Three strictly correlated electrons in a dot of 13 squares

In the continuous plane, the density ρ is constant on unit squares, listed with their lowest corners: A (2,0) 0.1, B (3,0) 0.1, C (4,0) 0.15, D (0,1) 0.4, E (2,1) 0.25, F (3,1) 0.2, G (0,2) 0.3, H (1,2) 0.35, J (2,2) 0.4, K (3,2) 0.4, L (0,3) 0.1, M (1,3) 0.1, P (2,3) 0.15. Pairs at distance d repel with w = 1/√(d² + 1). V is the least mean repulsion of any plan, a joint distribution of the 3 positions with density ρ.

Bounds on V are rounded outwards (lower ones down, upper ones up), and the constant κ is rounded up. Gaps come from the printed numbers.

With ∫rρ = (6.45, 6.3) and ∫r²ρ = 34.30, the mean d² of a pair is at most (34.30 − 81.29/3) ≈ 7.20, which would need a fixed centre of mass. As w is falling and convex in d², V ≥ 1.047.

A plan on cell centres becomes a continuous one, with the same distances, when all particles slide together across their cells. This one gives V ≤ 1.232:
probability | cells | d² | repulsion, rounded
0.1 | AHK | 5, 5, 4 | 0.4082 + 0.4082 + 0.4472 = 1.2636
0.1 | BGJ | 13, 5, 4 | 0.2673 + 0.4082 + 0.4472 = 1.1227
0.05 | CGJ | 20, 8, 4 | 0.2182 + 0.3333 + 0.4472 = 0.9987
0.1 | CHJ | 13, 8, 1 | 0.2673 + 0.3333 + 0.7071 = 1.3077
0.15 | DEP | 4, 8, 4 | 0.4472 + 0.3333 + 0.4472 = 1.2277
0.05 | DFM | 9, 5, 8 | 0.3162 + 0.4082 + 0.3333 = 1.0577
0.15 | DHK | 2, 10, 4 | 0.5774 + 0.3015 + 0.4472 = 1.3261
0.05 | DKM | 10, 5, 5 | 0.3015 + 0.4082 + 0.4082 = 1.1179
0.1 | EKL | 2, 8, 10 | 0.5774 + 0.3333 + 0.3015 = 1.2122
0.15 | FGJ | 10, 2, 4 | 0.3015 + 0.5774 + 0.4472 = 1.3261

For a lower bound, take any plan and round each coordinate up or down at random, independently and without bias, to a mesh of spacing h. That adds a variance of h²/6 on average, so if w″ ≤ κ the repulsion rises by at most κh²/6 for each pair and axis, or κh² in all. Here w″ peaks at d² = 1.5, and κ = 0.203 suffices. Whatever the plan, each cell's weight goes equally to its corners, giving node occupations m. So for any potential u on the nodes, the rounded plan costs at least the mesh bound, Σmu + min(repulsion − Σu), minimized over all their configurations. For h = 1, with an optimal u rounded:
y = 0, x = 2, 3, 4, 5: m = 0.025, 0.05, 0.0625, 0.0375; u = 0.18, 0.174, 0.093, 0
y = 1, x = 0, 1, 2, 3, 4, 5: m = 0.1, 0.1, 0.0875, 0.1625, 0.1125, 0.0375; u = 0.152, 0.326, 0.434, 0.38, 0.234, 0.08
y = 2, x = 0, 1, 2, 3, 4: m = 0.175, 0.2625, 0.25, 0.3125, 0.15; u = 0.241, 0.472, 0.644, 0.564, 0.295
y = 3, x = 0, 1, 2, 3, 4: m = 0.1, 0.2125, 0.25, 0.2375, 0.1; u = 0.196, 0.417, 0.54, 0.455, 0.25
y = 4, x = 0, 1, 2, 3: m = 0.025, 0.05, 0.0625, 0.0375; u = 0.103, 0.211, 0.272, 0.236
Rounded down, Σmu is 1.1586 and the minimum is −0.0443, with particles at (1, 2), (3, 2) and (2, 4).

Finer meshes, with upper bounds from sliding plans across cells of side h (the best of which stands for V in gap/V), give
h | nodes | mesh bound | κh², rounded up | V ≥ | V ≤ | gap/V | time
1 | 24 | 1.114 | 0.203 | 0.911 | 1.232 | 28% | 0.03 s
1/2 | 73 | 1.146 | 0.051 | 1.095 | 1.173 | 6.7% | 0.08 s
1/3 | 148 | 1.153 | 0.023 | 1.130 | 1.165 | 3.0% | 0.4 s
1/4 | 249 | 1.1550 | 0.0127 | 1.1423 | 1.1615 | 1.7% | 2 s
1/6 | 529 | 1.1567 | 0.0057 | 1.1510 | 1.1597 | 0.75% | 18 s

Averages over the finest plan (uncertified):
one electron in | the others' centre | nearest neighbour
A, around (2.5, 0.5) | (2.2, 2.7) | 2.3
B, around (3.5, 0.5) | (1.9, 2.5) | 2.4
C, around (4.5, 0.5) | (1.7, 2.4) | 2.7
D, around (0.5, 1.5) | (2.7, 2.4) | 2.2
E, around (2.5, 1.5) | (1.9, 2.8) | 2.0
F, around (3.5, 1.5) | (1.2, 2.3) | 2.0
G, around (0.5, 2.5) | (3.1, 1.9) | 2.1
H, around (1.5, 2.5) | (2.6, 1.8) | 1.9
J, around (2.5, 2.5) | (2.2, 1.7) | 1.9
K, around (3.5, 2.5) | (1.4, 2.1) | 1.9
L, around (0.5, 3.5) | (2.8, 2.1) | 2.2
M, around (1.5, 3.5) | (2.1, 1.7) | 2.1
P, around (2.5, 3.5) | (1.8, 1.7) | 2.0